Certifying the spin gap of a C₁₀H₁₀ non-Kekulé diradical with one square in the Hubbard model

The molecule is C₁₀H₁₀, with the SMILES [CH2]C(=C)C1=C(C([CH2])=C)C=C1. Its 10 carbons, numbered in that order, have one π orbital each, and the 10 bonds are 1–2–3, 4–5–6–7, 9–10, 2–4, 4–10, 5–9 and 6–8. The Hamiltonian is H = −t Σ hᵢⱼ + U Σ nᵢ↑nᵢ↓, where hᵢⱼ = Σσ (c†ᵢσ cⱼσ + h.c.) hops along a bond. Here t = 1 and U = 1.5, so energies are in units of t.

For 10 π electrons in this finite lattice model, E(S) is the lowest energy with total spin S. Which spin lies lowest, and by how much?

Bounds are rounded outwards (lower ones down, upper ones up). Gaps and ratios come from the rounded numbers.

The Hückel levels are ±2.377, ±1.651, ±1.274 and 0 (four times), so 10 free electrons leave an open shell, with four in the four orbitals at 0. Atoms 1, 3, 4, 6 and 9 form one sublattice, against five in the other, so Lieb's theorem gives S = 0, but not the size of the gap. The table has the first four of the six possible spins.

S | multiplets | free electrons | E(S) ≤ (Lanczos vector)
0 | 19,404 | −10.60 | −8.0094
1 | 29,700 | −10.60 | −7.9946
2 | 12,375 | −10.60 | −7.9495
3 | 1,925 | −8.06 | −6.0361

The trial states suggest Δ = E(1) − E(0) ≈ 0.0148, but a positive lower bound on Δ needs a lower bound on E(1) above −8.0094. We minimize ⟨H⟩ over moments for which ⟨A†B⟩ is a positive semidefinite matrix, and verify the dual solution in interval arithmetic. The sector enters as ⟨A†Z⟩ = 0 for Z = Σnᵢ − 10 and the total Sᶻ − S and S⁺, which annihilate a multiplet's top state. Moments are averaged over particle–hole conjugation and the eight permutations of the atoms that preserve H. Rung 0 draws A and B from 1, cᵢσ, nᵢ, nᵢ↑nᵢ↓, cᵢ↑cᵢ↓ and the spins Sᵢ, and each later rung adds a family, all together with adjoints, spin-rotated images and i ↔ j.

rung | added | moments | seconds | E(0) ≥ | E(1) ≥ | Δ ≥ | Δ ≤
0 | – | 82 and 139 | 0.2 | −10.6044 | −10.6044 | −2.5950 | 2.6098
1 | nᵢ↓cᵢ↑ on the 10 atoms | 105 and 185 | 0.3 | −8.6054 | −8.5233 | −0.5139 | 0.6108
2 | Sᶻᵢcⱼ↑ + S⁻ᵢcⱼ↓ on the 10 bonds | 182 and 353 | 0.5 | −8.1729 | −8.1556 | −0.1462 | 0.1783
3 | Sᶻᵢcₖ↑ + S⁻ᵢcₖ↓ on the 12 pairs i, k two bonds apart | 331 and 668 | 1.4 | −8.1068 | −8.0993 | −0.0899 | 0.1122
4 | c†ⱼ↓cᵢ↑cᵢ↓ on the 10 bonds | 487 and 998 | 3.0 | −8.1039 | −8.0958 | −0.0864 | 0.1093
5 | nᵢcⱼ↑ on the 10 bonds | 667 and 1385 | 6.8 | −8.0894 | −8.0795 | −0.0701 | 0.0948
6 | c†c and cc on all 45 pairs (the D, Q and G conditions) | 925 and 2079 | 17 | −8.0409 | −8.0238 | −0.0144 | 0.0463
7 | the spin-½ parts of c†cc, one factor per atom, on the 14 connected triples | 1739 and 3863 | 97 | −8.0299 | −8.0120 | −0.0026 | 0.0353

No rung proves Δ > 0: the last leaves 0.0174 between the bounds on E(1), which is 1.2 times the expected gap. The differences of each rung's two lower bounds, 0.0821, 0.0173, 0.0075, 0.0081, 0.0099, 0.0171 and 0.0179 from rung 1 on, are only estimates. At rung 6, a rotation-invariant mixture with only ⟨S²⟩ ≥ 2 has 925 moments and gives E(1) ≥ −8.0427, a loss of 0.0189. Keeping Sᶻ = 1 but dropping the condition on S⁺ gives −8.0248, a loss of 0.0010.

Some uncertified moments at rung 7, beside the symmetry-averaged trial states', are:

moment | S = 0, optimum | S = 0, trial | S = 1, optimum | S = 1, trial
⟨Sᶻ₁⟩ | 0.000 | 0.000 | 0.207 | 0.205
⟨Sᶻ₂⟩ | 0.000 | 0.000 | −0.036 | −0.036
⟨Sᶻ₄⟩ | 0.000 | 0.000 | 0.065 | 0.067
⟨Sᶻ₉⟩ | 0.000 | 0.000 | 0.056 | 0.058
⟨h₁₂⟩ | 1.180 | 1.183 | 1.179 | 1.183
⟨h₂₄⟩ | 0.901 | 0.899 | 0.900 | 0.897
⟨h₄₅⟩ | 0.796 | 0.797 | 0.792 | 0.790
⟨h₄,₁₀⟩ | 0.905 | 0.904 | 0.907 | 0.909
⟨h₉,₁₀⟩ | 1.094 | 1.102 | 1.099 | 1.105
electrons per orbital at −1.651 | 1.965 | 1.966 | 1.964 | 1.965
electrons per orbital at −1.274 | 1.944 | 1.943 | 1.944 | 1.946
electrons per orbital at 0.000 | 1.000 | 1.000 | 1.000 | 1.000
electrons per orbital at 1.274 | 0.056 | 0.057 | 0.056 | 0.054

For other values of U the first rungs give these lower bounds on Δ.

U | E(0) ≤ | E(1) ≤ | difference | rung 1 | rung 2 | rung 3 | rung 4 | rung 5 | rung 6
1 | −8.791 | −8.783 | 0.008 | −0.376 | −0.101 | −0.068 | −0.065 | −0.054 | −0.007
2 | −7.306 | −7.285 | 0.021 | −0.628 | −0.189 | −0.108 | −0.104 | −0.084 | −0.027
4 | −5.195 | −5.168 | 0.027 | −0.865 | −0.291 | −0.129 | −0.124 | −0.098 | −0.069
8 | −3.087 | −3.070 | 0.017 | −0.825 | −0.278 | −0.083 | −0.081 | −0.063 | −0.056
16 | −1.639 | −1.631 | 0.008 | −0.545 | −0.173 | −0.030 | −0.030 | −0.023 | −0.020